Rydberg blockade on a 16-site patch of the honeycomb lattice, at detuning Δ = −1

16 atoms sit on a triangular grid of spacing 1 (dots are empty):
 .   .   .   1   .
   .   2   3   .
 4   5   .   6   7
   .   8   9   .
10  11   .  12  13
   .  14  15   .
 .   .   .  16   .
A radius of 1.3 blockades 17 pairs: 1–3, 2–3, 2–5, 3–6, 4–5, 5–8, 6–7, 6–9, 8–9, 8–11, 9–12, 10–11, 11–14, 12–13, 12–15, 14–15, 15–16. No such pair may be doubly excited. In units of half the Rabi frequency, H = −Σ σˣᵢ − Δk on the allowed configurations, where k counts excited atoms and Δ = −1. Bound the lowest energy E₀.

Bounds, including those on Hψ/ψ, ⟨k⟩ and the cliques' levels, are rounded outwards (lower ones down, upper ones up). Widths come from the printed bounds.

Keeping the blockade only inside the cliques {1,3}, {2}, {4,5}, {6,7}, {8,9}, {10,11}, {12,13}, {14}, {15,16} enlarges the space, which can only lower the energy. Each clique is then a superatom whose drive grows as √size, with lowest level −(−1 + √(1 + 4×2))/2 = −1 and −(−1 + √(1 + 4×1))/2 > −0.619, so E₀ ≥ −7×1 − 2×0.619 = −8.238.

Off-diagonal elements are ≤ 0, so E₀ ≥ min Hψ/ψ for any ψ > 0 (Barta). The N(k) configurations with k excitations leave at most F(k) atoms free to be excited. Take ψ = 0.53ᵏ. Then Hψ/ψ (last column) is lowest for an excited set that leaves the most free:
k | N | such a set | its free atoms | F | −k/0.53 + k − 0.53F ≥
0 | 1 | {} | {1…16} | 16 | −8.48
1 | 16 | {1} | {2,4…16} | 14 | −8.31
2 | 103 | {1,2} | {4,6…16} | 12 | −8.14
3 | 348 | {1,2,4} | {6…16} | 11 | −8.5
4 | 677 | {1,2,4,7} | {8…16} | 9 | −8.32
5 | 786 | {1,2,4,7,10} | {8,9,12…16} | 7 | −8.15
6 | 547 | {1,2,4,10,14,16} | {6,7,8,9,12,13} | 6 | −8.51
7 | 223 | {1,2,4,7,10,14,16} | {8,9,12,13} | 4 | −8.33
8 | 50 | {1,2,4,6,8,10,14,16} | {12,13} | 2 | −8.16
9 | 5 | {1,2,4,6,8,10,12,14,16} | {} | 0 | −7.99
So this ψ gives E₀ ≥ −8.51. From above, ψ = 0.45ᵏ weights the rows by N×0.2025ᵏ, mostly k = 0 (7.8%), k = 1 (25.3%), k = 2 (33.0%), k = 3 (22.6%), k = 4 (8.9%) and k = 5 (2.1%). The unrounded weights give ⟨k⟩ ≥ 2.070, so E₀ ≤ −(−1 + 2/0.45)⟨k⟩ ≤ −7.13.

Now let ψ be any function of k. Barta gives E₀ ≥ −8.32 if every ratio r(k) = ψ(k+1)/ψ(k) has F(k)r(k) ≤ 8.32 + k − k/r(k−1). Rounding each down:
  r(0) = 8.32/16 → 0.52
  r(1) = (8.32 + 1 − 1/0.52)/14 → 0.528
  r(2) = (8.32 + 2 − 2/0.528)/12 → 0.544
  r(3) = (8.32 + 3 − 3/0.544)/11 → 0.527
  r(4) = (8.32 + 4 − 4/0.527)/9 → 0.525
  r(5) = (8.32 + 5 − 5/0.525)/7 → 0.542
  r(6) = (8.32 + 6 − 6/0.542)/6 → 0.541
  r(7) = (8.32 + 7 − 7/0.541)/4 → 0.595
  r(8) = (8.32 + 8 − 8/0.595)/2 → 1.437
and finally 8.32 + 9 − 9/1.437 ≈ 11 ≥ 0. This is a tridiagonal eigenproblem with squared off-diagonals (k+1)F(k) = 16, 28, 36, 44, 45, 42, 42, 32, 18. Rayleigh's upper bound replaces F(k) by its mean (k+1)N(k+1)/N(k), giving 16, 2²×103/16 ≈ 25.8, 3²×348/103 ≈ 30.4, 4²×677/348 ≈ 31.1, 5²×786/677 ≈ 29.0, 6²×547/786 ≈ 25.1, 7²×223/547 ≈ 20.0, 8²×50/223 ≈ 14.3, 9²×5/50 ≈ 8.10.

Or each excited atom brings its own factor:
atoms | neighbours | factor | true occupation ≈
1, 16 | 1: {3} | 0.54 | 0.21
4, 10 | 4: {5} | 0.54 | 0.22
7, 13 | 7: {6} | 0.5 | 0.20
2, 14 | 2: {3,5} | 0.54 | 0.17
3, 15 | 3: {1,2,6} | 0.44 | 0.08
5, 11 | 5: {2,4,8} | 0.44 | 0.07
6, 12 | 6: {3,7,9} | 0.5 | 0.09
8 | 8: {5,9,11} | 0.5 | 0.13
9 | 9: {6,8,12} | 0.5 | 0.11
Of the 2756 configurations, none is worse than the first of these three:
  {1,2,4,10,14,16} excited, {6,7,8,9,12,13} free: 6 − 6/0.54 − 6×0.5 ≥ −8.112
  {1,2,4,8,10,14,16} excited, {6,7,12,13} free: 7 − 6/0.54 − 1/0.5 − 4×0.5 ≥ −8.112
  {1,2,4,7,10,14,16} excited, {8,9,12,13} free: 7 − 6/0.54 − 1/0.5 − 4×0.5 ≥ −8.112
So E₀ ≥ −8.112, against −8.51 with one factor.

Barta's and Rayleigh's bounds, each optimized separately, with parameters counted after symmetry and widths relative to the 7.2577 that driving provably gains:
  ψ(k), from the two tridiagonal eigenvalues (9 parameters): [−8.3124, −7.1421], 16%
  a factor per excited atom (9 parameters): [−8.0339, −7.2487], 11%
  × a function of k (17 parameters, 0.1 s): [−7.7346, −7.2500], 6.7%
  × a factor per free atom (23 parameters, 0.2 s): [−7.3355, −7.2574], 1.1%
  × pair factors at distance 2 in the blockade graph (36 parameters, 0.6 s): [−7.2940, −7.2575], 0.50%
  eigenvector (all 2756 configurations): [−7.2578, −7.2577]

Elsewhere ψ(k) gives [−3.61, −3.44] at Δ = −4, [−12.14, −9.96] at Δ = 0, [−24.47, −21.49] at Δ = 2 and [−180.90, −180.40] at Δ = 20. For large Δ the ends approach −9Δ − 18/Δ and −9Δ − 8.10/Δ.